Weighted cluster bounds for the t–J model on the martini lattice at n = 3/4

Spin-½ electrons move on an infinite two-dimensional lattice with sites A, B, C and D in each cell, and the operators c are projected so that no site is doubly occupied. Each cell's bonds, with the far end's cell offset in brackets, are of two types:
  α (spokes): A–B, C–A(1,0), D–A(0,1)
  β (triangles): B–C, B–D, C–D
Each site has three bonds.

  H = Σ_bonds [−t T_ij + J(S_i·S_j − (1/4) n_i n_j)],

with T_ij = Σ_σ (c†_iσ c_jσ + h.c.), n_i = n_i↑ + n_i↓ and S_i the spin at i. Here t = 1 and J = 1. There are n = 3/4 electrons per site, or 3 per cell, and e is the ground-state energy per site. How well do clusters of 2 to 10 sites bound e from below?

Bounds are rounded outwards (lower ones down, upper ones up), and a tiny safety margin can shift even round values. Unless stated otherwise, gaps and percentages come from the printed numbers.

Single bonds. First write H as a sum of two-site operators h.
  α, 3 per cell (1 = A, 2 = B): h = −T_12 + S_1·S_2 − 0.25 n_1 n_2. With N = 0 to 2 electrons the lowest levels are 0, −1 and −1.
  β, 3 per cell (1 = B, 2 = C): the same h as α.
The minima add, so e ≥ [3 × (−1) + 3 × (−1)]/4 = −1.5000.

Upper bounds come from trial states. Uncorrelated sites, filled at random, have energy −27/128. A Fermi sea with one fixed spin direction on each site in a tripled cell (a net spin of 0.12 per site, densities that differ by up to 0.48 on equivalent sites) gives e ≤ −0.6951. Separate strips holding 17/18 of the bonds, in matrix-product states of bond dimension 120, give e ≤ −1.0364. A gap is the distance from a lower bound to −1.0364, relative to the energy −27/128 + 1.0364 ≈ 0.8255 gained over the uncorrelated sites.

Anderson's clusters. Averaging a ground state over the lattice's symmetries keeps its energy and gives equivalent terms equal means. The equivalent sites are B ~ C ~ D. So if a cluster operator h has the same total coefficient, for each type of term, as one cell of H − μ Σ n_i, then 4e − 3μ = ⟨h⟩, which is at least the lowest level λ of h over all sectors of particle number and Sᶻ. Each bound has its own best μ, and a cluster's means refer to a mixture of the lowest states of h with the right density. The table gives the lower bound on e when each total is shared equally, and when the shares are optimized. Sites are named by position, so B10 is site B of cell (1,0).
row | sites | shape | bonds | largest sector | equal weights | optimized | gap | seconds
(a) | A00 B00 C00 | path | 1α 1β | 6 | −1.4102 | −1.4094 | 45% | <0.1
(b) | A00 B00 C00 D00 | triangle, one dangling site | 1α 3β | 12 | −1.2591 | −1.1980 | 20% | <0.1
(c) | A00 B00 C00 D00 A01 | triangle, two dangling sites | 2α 3β | 30 | −1.1990 | −1.1538 | 14% | 0.1
(d) | A00 B00 C00 D00 A01 A10 | triangle, three dangling sites | 3α 3β | 90 | −1.1307 | −1.1307 | 11% | <0.1
(e) | B00 C00 D00 A01 B01 C01 D01 | two triangles | 2α 6β | 210 | −1.2060 | −1.1488 | 14% | 0.3
(f) | A00 B00 C00 D00 A01 B01 A10 | triangle, four dangling sites | 4α 3β | 210 | −1.1788 | −1.1289 | 11% | 0.5
(g) | B01 C01 D01 B10 C10 D10 A11 B11 | two triangles, one dangling site | 3α 6β | 560 | −1.2241 | −1.1365 | 12% | 0.6
(h) | A01 B01 C01 D01 A02 D10 A11 B11 | triangle, five dangling sites | 5α 3β | 560 | −1.1836 | −1.1200 | 10% | 0.8
(i) | B01 C01 D01 B10 C10 D10 A11 B11 C11 | two triangles, two dangling sites | 3α 7β | 1680 | −1.1879 | −1.1331 | 12% | 1
(j) | A01 B01 C01 D01 A10 B10 C10 D10 A11 | two triangles, two dangling sites | 4α 6β | 1680 | −1.1657 | −1.1284 | 11% | 2
(k) | B01 C01 D01 B10 C10 D10 A11 B11 C11 D11 | three triangles | 3α 9β | 4200 | −1.1661 | −1.1119 | 9.1% | 3
(l) | A01 B01 C01 D01 A10 B10 C10 D10 A11 B11 | two triangles, three dangling sites | 5α 6β | 4200 | −1.1666 | −1.1207 | 10% | 7
With equal weights (e), (f), (g), (h), (i), (j), (k) and (l) each lose to some smaller cluster. Optimized, (f) with 7 sites beats every equal-weight row. At equal size, optimized (f) beats (e) and (h) beats (g) despite having fewer bonds.

Number the sites as listed, from 1. Row (a) has bonds α 12, β 23. Its optimized weights, at μ = 1.14, round to
  h = −3 T_12 − 3 T_23 + 3 S_1·S_2 + 3 S_2·S_3 − 0.75 n_1 n_2 − 0.75 n_2 n_3 − 1.14 n_1 − 1.92 n_2 − 1.5 n_3.
With 0, 1, 2, … electrons the lowest levels are about 0.00, −5.88, −9.057, −9.060. The proved minimum gives e ≥ [−9.0601 + 1.14 × 3]/4 ≥ −1.4101. A separate certificate, not shown, has less rounded coefficients, and its own minimum over all particle numbers gives −1.4094.

Row (b) has bonds α 12, β 23 24 34. Its optimized weights, at μ = 0.46, round to
  h = −3 T_12 − 2.5(T_23 + T_24)/2 − 0.5 T_34 + 3 S_1·S_2 + 2.95(S_2·S_3 + S_2·S_4)/2 + 0.05 S_3·S_4 − 0.75 n_1 n_2 − 0.59(n_2 n_3 + n_2 n_4)/2 − 0.16 n_3 n_4 − 0.46 n_1 − 0.54 n_2 − 0.84(n_3 + n_4)/2.
The levels are about 0.00, −4.05, −6.165, −6.172, −5.98. The proved minimum gives e ≥ [−6.1720 + 0.46 × 3]/4 = −1.1980.

Row (c) has bonds α 12 45, β 23 24 34. Its optimized weights, at μ = 0.34, round to
  h = −3(T_12 + T_45)/2 − 1.57(T_23 + T_34)/2 − 1.43 T_24 + 3(S_1·S_2 + S_4·S_5)/2 + 1.38(S_2·S_3 + S_3·S_4)/2 + 1.62 S_2·S_4 − 0.75(n_1 n_2 + n_4 n_5)/2 − 0.18(n_2 n_3 + n_3 n_4)/2 − 0.57 n_2 n_4 − 0.34(n_1 + n_5)/2 − 0.45(n_2 + n_4)/2 − 0.57 n_3.
The levels are about 0.00, −2.97, −5.08, −5.633, −5.636, −5.38. The proved minimum gives e ≥ [−5.6363 + 0.34 × 3]/4 ≥ −1.1541. A separate certificate with less rounded coefficients gives −1.1538.

Row (h) has bonds α 12 37 45 67 78, β 23 24 34. In its certificate, at μ = 0.48, h is the sum over rows of the coefficient times the average of the operators.
operators | equal share | mean at equal shares (uncertified) | optimized coefficient, rounded
T_ij on α bonds, total −3:
  T_12, T_45 | 2/5 | 0.24 | −1.36
  T_37 | 1/5 | 0.22 | −1.09
  T_67, T_78 | 2/5 | 0.56 | −0.55
T_ij on β bonds, total −3:
  T_23, T_34 | 2/3 | 0.58 | −2.02
  T_24 | 1/3 | 0.54 | −0.98
S_i·S_j on α bonds, total 3:
  S_1·S_2, S_4·S_5 | 2/5 | −0.17 | 1.54
  S_3·S_7 | 1/5 | −0.04 | 1.08
  S_6·S_7, S_7·S_8 | 2/5 | −0.27 | 0.38
n_i n_j on α bonds, total −0.75:
  n_1 n_2, n_4 n_5 | 2/5 | 0.66 | −0.47
  n_3 n_7 | 1/5 | 0.47 | −0.2
  n_6 n_7, n_7 n_8 | 2/5 | 0.43 | −0.08
S_i·S_j on β bonds, total 3:
  S_2·S_3, S_3·S_4 | 2/3 | −0.25 | 2.01
  S_2·S_4 | 1/3 | −0.18 | 0.99
n_i n_j on β bonds, total −0.75:
  n_2 n_3, n_3 n_4 | 2/3 | 0.40 | −0.45
  n_2 n_4 | 1/3 | 0.42 | −0.3
n_i on A, total −0.48:
  n_1, n_5 | 2/3 | 0.95 | 0.05
  n_7 | 1/3 | 0.70 | −0.53
n_i on B, C and D, total −1.44:
  n_2, n_4 | 2/5 | 0.71 | −0.66
  n_3 | 1/5 | 0.68 | −0.65
  n_6, n_8 | 2/5 | 0.73 | −0.13
The levels are about 0.00, −2.77, −4.66, −5.38, −5.67, −5.880, −5.921, −5.918, −5.69. The proved minimum gives e ≥ [−5.9213 + 0.48 × 3]/4 ≥ −1.1204. A separate certificate with less rounded coefficients gives −1.1200. Equal weights let ⟨T_67⟩ exceed ⟨T_37⟩ by 0.34, and the optimum brings both to about 0.38.

Reweighting (h) gains 0.0636, or 43% of its gap at equal weights. By the unrounded bounds of separate runs, reweighting only S_i·S_j gives 51% of that gain, only n_i gives 29%, only T_ij gives 27% and only n_i n_j gives 17%. Reweighting all but S_i·S_j gives 54%, all but n_i gives 98%, all but T_ij gives 94% and all but n_i n_j gives over 99%.

The gap 0.0836 of (h) splits among the terms of H by the difference of their uncertified means:
term | coefficient per site | mean in the bound | in the best trial state | part of the gap
T_ij on α bonds | −0.75 | 0.3822 | 0.2386 | 0.108
T_ij on β bonds | −0.75 | 0.4482 | 0.5233 | −0.056
S_i·S_j on α bonds | 0.75 | −0.2172 | −0.1528 | 0.048
n_i n_j on α bonds | −0.1875 | 0.5548 | 0.5991 | −0.008
S_i·S_j on β bonds | 0.75 | −0.1850 | −0.2087 | −0.018
n_i n_j on β bonds | −0.1875 | 0.4881 | 0.4353 | 0.010

Result: −1.1119 ≤ e ≤ −1.0364, a gap of 9.1%. The lower bound comes from row (k), by a separate certificate that is not shown. The best mean-field energy found, −0.6951, is too high by 0.3413 to 0.4168.